Proving Temple's hypothesis for ¹Σ⁺, ³Σ⁺ and ³Π in Li₂H⁵⁺ (line with spacings R and 2R, R = 1 bohr)

Two electrons move in the continuum around fixed nuclei: H, Li(1) and Li(2) lie on a line in that order, with spacings R and 2R, where R = 1. In atomic units Ĥ = h₁ + h₂ + 1/r₁₂, with h = −∇²/2 − 1/r_H − 3/r_Li(1) − 3/r_Li(2). Energies omit the nuclear repulsion, 3/1 + 9/2 + 3/3 = 8.5. The point group is C∞v, of whose rotations about the z axis only multiples of 45° are used to sort the states. In each of the sectors ¹Σ⁺ (totally symmetric), ³Σ⁺ and ³Π (transforming like x), the levels are E₀ ≤ E₁ ≤ …, with each multiplet counted once. How much repulsion must a bound on E₁ keep for Temple's inequality to bound E₀?

Bounds are rounded outwards (lower ones and ρ down, upper ones up). Gaps and widths come from the printed numbers, and the gaps are rounded up.

For a normalized ψ of K symmetrized correlated Gaussians, λ = ⟨Ĥ⟩ is an upper bound and r = (Ĥ − λ)ψ is the residual. If λ < ρ ≤ E₁, then (Ĥ − E₀)(Ĥ − ρ) ≥ 0, which gives Temple's E₀ ≥ λ − ‖r‖²/(ρ − λ). Even with half its kinetic energy, h is certified to stay above −13.1. So with T the electrons' kinetic energy and any s > 0, Ĥ + c ≥ (T + s)/2 for c = 26.2 + s/2. Dividing the product by Ĥ + c discounts the residual's short wavelengths, and gives the weighted bound E₀ ≥ λ − μ(ρ + c)/(ρ − λ) for a certified μ ≥ 2⟨r|(T + s)⁻¹|r⟩. Both norms are rounded up far enough to cover the rounding of λ.

The states of h below −1.27 are counted by the eigenvalues above 1 of its Birman–Schwinger kernel. Expanding that in 1950 Sturmians, with a bound on the rest, shows that eigenvalue number 26 is at most 0.974, so there are only 25: 9×σ + 5×π + 2×δ + φ. Gaussian orbitals |i⟩ approximate those, and 4×σ + 2×π more, marked °, allow for correlation. Bounds on their residuals prove h ≥ Σ eᵢ|i⟩⟨i| − 1.27(1 − P), where P projects on all 33. These are the main ones used below, with their radius about the centre of charge, their mean inverse distance from each kind of centre (which shows where they sit) and their e:

orbital | √⟨r²⟩ | ⟨1/r_H⟩ | ⟨1/r_Li(1)⟩ | ⟨1/r_Li(2)⟩ | e
1σ | 0.926 | 1.00 | 2.96 | 0.53 | −7.011
2σ | 1.36 | 0.36 | 0.57 | 2.95 | −6.342
3σ | 1.50 | 1.15 | 0.97 | 0.67 | −3.569
1π | 1.51 | 0.59 | 0.84 | 0.58 | −3.200
4σ | 1.8 | 0.83 | 1.05 | 0.59 | −3.063
2π | 1.9 | 0.51 | 0.61 | 0.73 | −2.557
3π | 2.9 | 0.44 | 0.49 | 0.38 | −1.777
7σ | 2.9 | 0.49 | 0.51 | 0.45 | −1.760
8σ | 3.3 | 0.42 | 0.52 | 0.33 | −1.608
5π | 3.5 | 0.32 | 0.37 | 0.40 | −1.432
12σ° | 2.1 | 0.86 | 1.65 | 0.83 | −0.509
7π° | 2.3 | 0.45 | 0.74 | 1.08 | −0.469

Without repulsion a configuration has its bare energy, the sum of its e. A state with an electron outside P is only known to lie above −7.011 − 1.27 = −8.281, a ceiling on every bound from these orbitals. Bazley's projection restores part of the repulsion: by Cauchy–Schwarz, 1/r₁₂ is at least the operator that is (Q r₁₂ Q)⁻¹ on a set Q of configurations and 0 elsewhere, so that replacement lowers every level. A bound is set either by an eigenvalue of the matrix inside Q or by something left outside. Q starts from the lowest two configurations. Each later step adds the lowest one outside if that holds the bound down, and otherwise the one that gains most at that step. The first few give a certificate: with their bare energies D on a diagonal and a rounded matrix M ≥ Q r₁₂ Q, completing squares in D + M⁻¹ − x leaves as many negative ones as there are eigenvalues below x. That is done with the exact M⁻¹ and shown rounded, without terms under 0.0005, and rounding M and x can leave it a little below the table's row for the same configurations. The conclusions use each table's last row, and not these short certificates. Each table also shows how far below λ the two bounds on E₀ fall with that ρ, rounded up.

¹Σ⁺ has 13·14/2 (σ⊗σ) + 7·8/2 (π⊗π) + 2·3/2 (δ⊗δ) + 1·2/2 (φ⊗φ) = 123 configurations. With K = 256 (51 s), λ = −12.876977, ‖r‖² = 0.458, s = 5, c = 28.7 and μ = 4.87×10⁻⁶.

added to Q | its bare energy | ρ set by | ρ | ρ − λ | Temple gap | weighted gap
nothing |  | 1σ 2σ | −13.353 | −0.476023 | no bound | no bound
(1σ)² | −7.011 − 7.011 = −14.022 | Q's matrix | −12.710 | 0.166977 | 2.75 | 0.000467
1σ 2σ | −7.011 − 6.342 = −13.353 | (2σ)² | −12.684 | 0.192977 | 2.38 | 0.000405
(2σ)² | −6.342 − 6.342 = −12.684 | Q's matrix | −12.574 | 0.302977 | 1.52 | 0.000260
1σ 4σ | −7.011 − 3.063 = −10.074 | Q's matrix | −12.517 | 0.359977 | 1.28 | 0.000219
1σ 12σ° | −7.011 − 0.509 = −7.520 | Q's matrix | −12.507 | 0.369977 | 1.24 | 0.000214
1σ 8σ | −7.011 − 1.608 = −8.619 | Q's matrix | −12.488 | 0.388977 | 1.18 | 0.000203
all 123 |  | Q's matrix | −12.376 | 0.500977 | 0.915 | 0.000159

In this order it takes one configuration to lift ρ above λ. For the first three, with x = −12.576:

rows of M | rows of M⁻¹, to four decimals | diagonal of D + M⁻¹ − x
0.763  −0.224  0.045 | 1.3563  0.1493  −0.0305 | −0.0897
−0.224  1.984  −0.248 | 0.1493  0.5412  0.1622 | −0.2358
0.045  −0.248  0.786 | −0.0305  0.1622  1.3252 | 1.2172

The quadratic form is about 1.217(v₃ − 0.025v₁ + 0.133v₂)² − 0.257(v₂ − 0.596v₁)² + 0.0009v₁². Outside Q nothing is below 1σ 3σ at −10.580, so E₁ ≥ −12.576, against the table's −12.574.

³Σ⁺ has 13·12/2 (σ⊗σ) + 7·6/2 (π⊗π) + 2·1/2 (δ⊗δ) = 100 configurations. With K = 256 (52 s), λ = −12.8440555, ‖r‖² = 0.400, s = 5, c = 28.7 and μ = 2.19×10⁻⁶.

added to Q | its bare energy | ρ set by | ρ | ρ − λ | Temple gap | weighted gap
nothing |  | 1σ 3σ | −10.580 | 2.2640555 | 0.177 | 0.0000176
1σ 2σ | −7.011 − 6.342 = −13.353 | 1σ 3σ | −10.580 | 2.2640555 | 0.177 | 0.0000176
1σ 3σ | −7.011 − 3.569 = −10.580 | 1σ 4σ | −10.074 | 2.7700555 | 0.145 | 0.0000148
1σ 4σ | −7.011 − 3.063 = −10.074 | 2σ 3σ | −9.911 | 2.9330555 | 0.137 | 0.0000141
2σ 3σ | −6.342 − 3.569 = −9.911 | Q's matrix | −9.877 | 2.9670555 | 0.135 | 0.0000139
1σ 7σ | −7.011 − 1.760 = −8.771 | Q's matrix | −9.862 | 2.9820555 | 0.135 | 0.0000139
3σ 4σ | −3.569 − 3.063 = −6.632 | Q's matrix | −9.851 | 2.9930555 | 0.134 | 0.0000138
all 100 |  | Q's matrix | −9.813 | 3.0310555 | 0.132 | 0.0000137

Dropping the repulsion already gives ρ > λ. For the first three, with x = −9.878:

rows of M | rows of M⁻¹, to four decimals | diagonal of D + M⁻¹ − x
2.075  −0.116  −0.110 | 0.4857  0.0380  0.0307 | −2.9893
−0.116  1.429  0.068 | 0.0380  0.7041  −0.0264 | 0.0021
−0.110  0.068  1.654 | 0.0307  −0.0264  0.6077 | 0.4117

The quadratic form is about −2.989(v₁ − 0.013v₂ − 0.010v₃)² + 0.412(v₃ − 0.063v₂)² + 0.0010v₂². Outside Q nothing is below 2σ 3σ at −9.911, so E₁ ≥ −9.911.

³Π has 13·7 (σ⊗π) + 7·2 (π⊗δ) + 2·1 (δ⊗φ) = 107 configurations. With K = 256 (67 s), λ = −9.53186, ‖r‖² = 0.377, s = 5, c = 28.7 and μ = 5.06×10⁻⁵. This ψ also reaches ³Φ, which Bazley's bound puts above −8.281.

added to Q | its bare energy | ρ set by | ρ | ρ − λ | Temple gap | weighted gap
nothing |  | 1σ 2π | −9.568 | −0.03614 | no bound | no bound
1σ 1π | −7.011 − 3.200 = −10.211 | 1σ 2π | −9.568 | −0.03614 | no bound | no bound
1σ 2π | −7.011 − 2.557 = −9.568 | 2σ 1π | −9.542 | −0.01014 | no bound | no bound
2σ 1π | −6.342 − 3.200 = −9.542 | Q's matrix | −9.079 | 0.45286 | 0.833 | 0.00220
1σ 5π | −7.011 − 1.432 = −8.443 | Q's matrix | −9.074 | 0.45786 | 0.824 | 0.00217
2σ 3π | −6.342 − 1.777 = −8.119 | Q's matrix | −9.069 | 0.46286 | 0.815 | 0.00215
1σ 7π° | −7.011 − 0.469 = −7.480 | Q's matrix | −9.066 | 0.46586 | 0.810 | 0.00214
all 107 |  | Q's matrix | −9.049 | 0.48286 | 0.781 | 0.00206

In this order it takes three configurations to lift ρ above λ. For the first three, with x = −9.08:

rows of M | rows of M⁻¹, to four decimals | diagonal of D + M⁻¹ − x
1.611  −0.328  −0.065 | 0.6424  0.1014  0.0243 | −0.4886
−0.328  2.097  −0.079 | 0.1014  0.4936  0.0223 | 0.0056
−0.065  −0.079  2.046 | 0.0243  0.0223  0.4904 | 0.0284

The quadratic form is about −0.489(v₁ − 0.207v₂ − 0.050v₃)² + 0.0296(v₃ + 0.923v₂)² + 0.0014v₂². Outside Q nothing is below 2σ 2π at −8.899, so E₁ ≥ −9.08, against the table's −9.079.

Below, E₀ is enclosed by λ and the smallest gap. Separate Ritz calculations bound E₁ from above. The width of E₀'s enclosure is given relative to the ionization energy (the ion's ground energy, from a separate trial function, less this level's upper bound: −7.009 + 12.876 = 5.867 for ¹Σ⁺, −7.009 + 12.844 = 5.835 for ³Σ⁺, −7.009 + 9.531 = 2.522 for ³Π).

sector | leading configurations of E₀ → E₁ (uncertified) | E₀ | width | E₁ | E₁ − E₀
¹Σ⁺ | 1σ 2σ (85%) → (1σ)² (83%) | [−12.877136, −12.876977] | 0.0027% | [−12.376, −12.232] | [0.500, 0.646]
³Σ⁺ | 1σ 2σ (over 99%) → 1σ 3σ (96%) | [−12.8440692, −12.8440555] | 0.00023% | [−9.813, −9.785] | [3.031, 3.060]
³Π | 1σ 1π (92%) → 2σ 1π (63%) | [−9.53392, −9.53186] | 0.082% | [−9.049, −9.034] | [0.482, 0.500]

The second Ritz value of ψ's Gaussians, −9.750 in ³Σ⁺ and −9.016 in ³Π, is above E₁ and would be a false ρ. The lowest triplet is ³Σ⁺, as the same methods give ³Π ≥ −9.53392, ³Δ ≥ −8.547 and at least −8.281 in every other sector.